Quantum bond vibrations in a C₂₀H₁₄ skeleton with three six-membered rings and one eight-membered ring

In a Su–Schrieffer–Heeger model without Coulomb terms, 20 π electrons in all, each of spin ½, move on 20 carbon atoms, bonded along 1–2–3–4–5–6–7–8–9–10–11–12–1, 3–10, 8–16–17–18–19–20–15–16, 9–13–14–15. The one-electron matrix h has −t on each of the 23 bonds, and each t is the coordinate of its own untruncated oscillator, with the potential (t − 1)²/κ and the quantum ω. In units of an unstrained bond's hopping, κ = 0.6 and ω = 0.1. Enclose the ground energy E, counted from the free oscillators' zero-point energy.

Bounds are rounded outwards (lower ones down, upper ones up), and both terms of a bond's energy are rounded so as to lower it. The tables' gaps come from the printed numbers.

At t = 1, det(x + h) = (x² − 2)(x¹⁸ − 21x¹⁶ + 179x¹⁴ − 805x¹² + 2081x¹⁰ − 3159x⁸ + 2756x⁶ − 1279x⁴ + 256x² − 8). The occupied Hückel levels are −2.476, −2.188, −1.766, −1.678, −1.414, −1.262, −1.098, −0.847, −0.772, −0.195, which before rounding give −27.390. A Lewis structure that doubles 1–12, 2–3, 4–5, 6–7, 8–9, 10–11, 13–14, 15–20, 16–17, 18–19, at t = 1.6, gives E ≤ −10·2.6 = −26.

At any geometry the electrons' energy is at least −tr|X|, with X = h − μ, and tr|X| ≤ tr(A + XA⁻¹X)/2 for every matrix A > 0. That is quadratic in the t's, so H lies above a set of softened harmonic oscillators. For μ = 0 and a diagonal A, each atom adds −A/2. A bond gains −ct², with c the mean of 1/A on its two atoms, and its ground energy is −c/(1 − κc) + (ω/2)(√(1 − κc) − 1).
A = 2.1, as in McClelland's bound, gives E ≥ −20·1.05 − 23(0.6667 + 0.0078) = −36.5135. Better, take A = 2 on the 14 atoms with two bonds and 2.4 on the six atoms with three bonds:
ten bonds of type 2–2: c = 1/2, 1 − κc = 7/10, energy −0.7143 − 0.0082
eight bonds of type 2–3: c = 11/24, 1 − κc = 29/40, energy −0.6322 − 0.0075
five bonds of type 3–3: c = 5/12, 1 − κc = 3/4, energy −0.5556 − 0.0067
So E ≥ −(14·2 + 6·2.4)/2 − 10·0.7225 − 8·0.6397 − 5·0.5623 = −36.3541.

From above, relaxing the bonds to t = 1 + κp, with p the bond order, moves the levels to −3.30, −2.96, −2.43, −2.30, −1.93, −1.70, −1.50, −1.18, −1.10, −0.44, at an elastic cost of 5.169. From the unrounded levels, that determinant gives E ≤ −32.514, and mixing in states with one phonon and one electron–hole pair gives E ≤ −32.579 (50 ms). The unrounded levels' HOMO–LUMO gap goes from 0.389 to 0.887. The tables give upper minus lower bound relative to the upper bound's gain over Hückel, here 5.189. The choice A = |X|, with μ at the Fermi level, makes the inequality exact at one geometry. At the relaxed one its diagonal is 1.85, 1.80, 2.10, 1.72, 1.79, 1.77, 1.74, 2.03, 2.04, 2.06, 1.82, 1.84, 1.82, 1.77, 2.14, 2.11, 1.80, 1.85, 1.85, 1.79. The first two rows are worked above, and each later bound is a separate certificate with a full matrix A.
A | E ≥ | gap
a number | −36.5135 | 76%
by number of bonds | −36.3541 | 73%
|X| with every t ≈ 1.36 | no bound: the oscillators are unstable | undefined
|X| at the relaxed geometry | −32.806 | 4.4%
optimized (10 ms) | −32.801 | 4.3%

At the relaxed geometry the comparison potential touches the true one and is convex, so for classical nuclei that geometry is the global minimum (to 10⁻⁶ in energy). The optimized A leaves frequencies of 0.54 to 0.87 times ω. Against the determinant it loses 0.287, 1.7% of that in the potential's minimum and 98.3% in zero-point energy, while the phonon admixture gains 0.065. Uncertified:
bonds | Hückel p | relaxed t | mean t in the lower bound
1–2, 11–12 | 0.64 | 1.39 | 1.39
1–12 | 0.67 | 1.41 | 1.40
2–3 | 0.63 | 1.39 | 1.38
3–4 | 0.40 | 1.20 | 1.22
3–10 | 0.56 | 1.35 | 1.34
4–5 | 0.81 | 1.52 | 1.50
5–6 | 0.47 | 1.23 | 1.25
6–7 | 0.79 | 1.51 | 1.49
7–8 | 0.43 | 1.22 | 1.24
8–9 | 0.60 | 1.39 | 1.37
8–16 | 0.52 | 1.31 | 1.31
9–10 | 0.34 | 1.18 | 1.19
9–13 | 0.60 | 1.35 | 1.35
10–11 | 0.66 | 1.40 | 1.39
13–14 | 0.70 | 1.44 | 1.43
14–15 | 0.56 | 1.33 | 1.32
15–16 | 0.51 | 1.32 | 1.32
15–20 | 0.55 | 1.32 | 1.32
16–17 | 0.57 | 1.33 | 1.33
17–18, 19–20 | 0.72 | 1.45 | 1.44
18–19 | 0.60 | 1.34 | 1.35

one change | range of relaxed t | E ≥, relaxed A | E ≥, optimized A | E ≤ | gap
ω = 0.03 | as above | −32.602 | −32.602 | −32.535 | 1.3%
ω = 0.3 | as above | −33.386 | −33.345 | −32.690 | 12%
ω = 0.5 | as above | −33.967 | −33.860 | −32.784 | 20%
ω = 1 | as above | −35.418 | −35.060 | −32.971 | 37%
κ = 0.1 | 1.03 to 1.08 | −28.302 | −28.302 | −28.252 | 5.8%
κ = 0.2 | 1.07 to 1.17 | −29.209 | −29.207 | −29.115 | 5.3%
κ = 0.3 | 1.10 to 1.25 | −30.111 | −30.108 | −29.979 | 5.0%
κ = 1.2 | 1.33 to 2.08 | −38.183 | −38.177 | −37.821 | 3.4%
κ = 1.5 | 1.39 to 2.38 | −40.879 | −40.871 | −40.463 | 3.1%